Weighted clusters for the SU(4) Heisenberg model on the rectangular lattice, J = (1, 0.4)

SU(4) spins, each with four colours, sit on the infinite rectangular lattice (a square lattice of coupled chains). Its 2D cell has one site (A), and A(1,0) is A shifted by (1,0) cells. Each cell's two bonds form two symmetry classes:
class 1, J₁ = 1: A–A(1,0) (making chains)
class 2, J₂ = 0.4: A–A(0,1) (making chains)
H = Σ J Pᵢⱼ counts each bond once. Pᵢⱼ swaps two sites' colours. Bound the ground-state energy per site, e.

Bounds are rounded outwards (lower ones down, upper ones up), and a tiny safety margin can shift even round values. Unless stated otherwise, gaps and percentages come from the printed numbers.

Let p₁, p₂ be the means of ⟨P⟩ over each class. Then e = p₁ + 0.4 p₂. The contents of Young diagrams with at most four rows show p₁ ≥ −1 on a bond and 2p₁ + 2p₂ ≥ −3 on a four-arm star (A, A(1,0), A(−1,0), A(0,1), A(0,−1)). Multiplying by 0.6 and 0.2 and summing gives e ≥ −1.2000.

Any state bounds e from above. These repeat a unit along the given cell vectors, perhaps with commuting or disjoint gates on top, so that interval arithmetic can evaluate them on the infinite lattice.
optimized unit | repeated by | e ≤
two unentangled spins | (1,1) (1,−1) | 10⁻⁶
two 8-site clusters | (3,2) (2,−4) | −0.6564
two 8-site clusters joined by two 2-site gates | (3,2) (2,−4) | −0.6932

For Anderson's cluster bound, spread one cell's total couplings, 1 for p₁ and 0.4 for p₂, over the matching terms in a cluster, to make an operator W. Averaged over its symmetry copies, ⟨W⟩ = e in the ground state, so e ≥ λ for its lowest eigenvalue λ. The weights can be tuned, and other terms added with weights that cancel over equivalent places, since neither changes that average. These are five of 29 clusters tried with tuned weights, each the best trade-off of bound and simplicity in its size range, except IV, picked as a weaker contrast:
I, a square with one of its eight neighbours: A, A(1,0), A(1,1), A(0,1), A(−1,0)
II, A with its four neighbours and two further sites: A, A(0,1), A(0,−1), A(1,0), A(−1,0), A(2,0), A(−2,0)
III, a class-1 bond with its six neighbours: A, A(1,0), A(−1,0), A(2,0), A(0,1), A(0,−1), A(1,1), A(1,−1)
IV, a class-2 bond with two of its six neighbours and four further sites: A, A(0,1), A(0,−1), A(0,2), A(1,−1), A(−1,−1), A(1,2), A(−1,2)
V, a class-1 bond with its six neighbours and two further sites: A, A(1,0), A(−1,0), A(2,0), A(−2,0), A(3,0), A(0,1), A(0,−1), A(1,1), A(1,−1)

The table has certified lower bounds on e, with the number of free weights in brackets. The gap is from a row's best bound to the best trial state's energy, relative to 1.0432, that state's depth below the infinite-temperature energy 0.35.
cluster | sites | bonds by class | equal weights | tuned weights | added pair terms | added three-site terms | gap | seconds
I | 5 | 3+2 | −1.1673 | −1.1406 (3) | −1.0667 (5) | −1.0667 (10) | 36% | 0.2
II | 7 | 4+2 | −1.0424 | −0.9747 (1) | −0.9714 (2) | −0.9677 (4) | 26% | 0.5
III | 8 | 5+4 | −0.9931 | −0.9605 (2) | −0.9564 (3) | −0.9538 (7) | 25% | 0.8
IV | 8 | 4+3 | −1.2876 | −1.2816 (1) | −1.2777 (2) | −1.2777 (3) | 56% | 0.4
V | 10 | 7+4 | −0.9833 | −0.9021 (3) | −0.8916 (7) | not run | 19% | 5
On V, tuned weights close 28% of the gap from −0.9833 and added pair terms 3.6%. The 7 sites of II beat the 8 of IV by 0.31.

Number the sites of V from 1 to 10. Each row's terms share its weight evenly.
for | terms | equal weight | mean in a ground state of that W | tuned weight
p₁ | 1–2 | 1/7 | −0.358 | 0.37
p₁ | 1–3, 2–4 | 2/7 | −0.690 | 0.41
p₁ | 3–5, 4–6 | 2/7 | −0.965 | 0.13
p₁ | 7–9, 8–10 | 2/7 | −0.893 | 0.09
p₂ | 1–7, 1–8, 2–9, 2–10 | 0.4 | −0.511 | 0.4
Equal weights let p₁ be −0.965 on 3–5 but −0.358 on the equivalent 1–2. Tuning gives these two terms the weights 0.065 and 0.37, and both means become −0.754 in a mixture of the tuned W's lowest states. For the Young diagrams [4,4,1,1], [3,3,2,2], [4,2,2,2], [4,3,2,1], [3,3,3,1], W's lowest levels are −0.9023, −0.9020, −0.8908, −0.8851, −0.8789, and no other sector goes below the least of them. With these rounded weights, interval Cholesky factorization proves W ≥ −0.9023, so e ≥ −0.9023. The table's −0.9021 comes from a separate certificate, with the weights tuned to seven decimals.

That optimum still tells apart operators that the lattice makes equivalent. Added terms equalize the sets (a) and (b) in turn, each the best of up to four tried, using two of the four further free weights.
set | added terms | mean just before its turn | weight
(a) | P on 1–9, 1–10, 2–7, 2–8 | 0.130 | 0.055
(a) | P on 3–7, 3–8, 4–9, 4–10 | −0.093 | −0.055
(b) | P on 1–4, 2–3 | −0.246 | −0.069
(b) | P on 1–5, 2–6 | −0.105 | 0.069
The five earlier weights are now 0.423, 0.506, 0.035, 0.036, 0.4. With this rounding, W ≥ −0.8922, so e ≥ −0.8922, a gain of 0.0101. With unrounded weights, the two steps bring 45% and 55% of the gain. The table's −0.8916 comes from a separate certificate, with all seven free weights tuned to seven decimals.

The best lower bound is the table's entry for V with added pair terms, whose certificate isn't printed. So −0.8916 ≤ e ≤ −0.6932, which is 0.6932 to 0.8916 below the unentangled state's 0. Diagonalizing 8 sites with periods (2,2) (2,−2) gives an uncertified −0.9214, which the lower bound rules out for the infinite lattice.
uncertified mean | optimum of cluster V | best trial state | difference × coefficient in e
p₁ | −0.7450 | −0.7811 | −0.0361
p₂ | −0.3662 | 0.2195 | 0.2343
The last column adds up to 0.1982, which differs from cluster V's gap of 0.1984 owing to rounding.

Retuning cluster III, without added terms, at other values of J₂ gives these bounds, beside its uncertified means:
J₂ | e ≥ | p₁ | p₂
−0.2 | −1.0631 | −0.99 | 0.38
0 | −1.0001 | −1.00 | 0.25
0.2 | −0.9639 | −0.99 | 0.11
0.6 | −1.0266 | −0.67 | −0.60
0.8 | −1.1661 | −0.57 | −0.74
1.2 | −1.4747 | −0.52 | −0.80
Used as a trial state at another J₂, the original ground state has energy e + (p₂)(J₂ − 0.4), which can't be below that row's bound. Since e ≤ −0.6932, J₂ = 1.2 gives p₂ ≥ (−1.4747 + 0.6932)/0.8 ≥ −0.977 and J₂ = −0.2 gives p₂ ≤ (−1.0631 + 0.6932)/(−0.6) ≤ 0.617.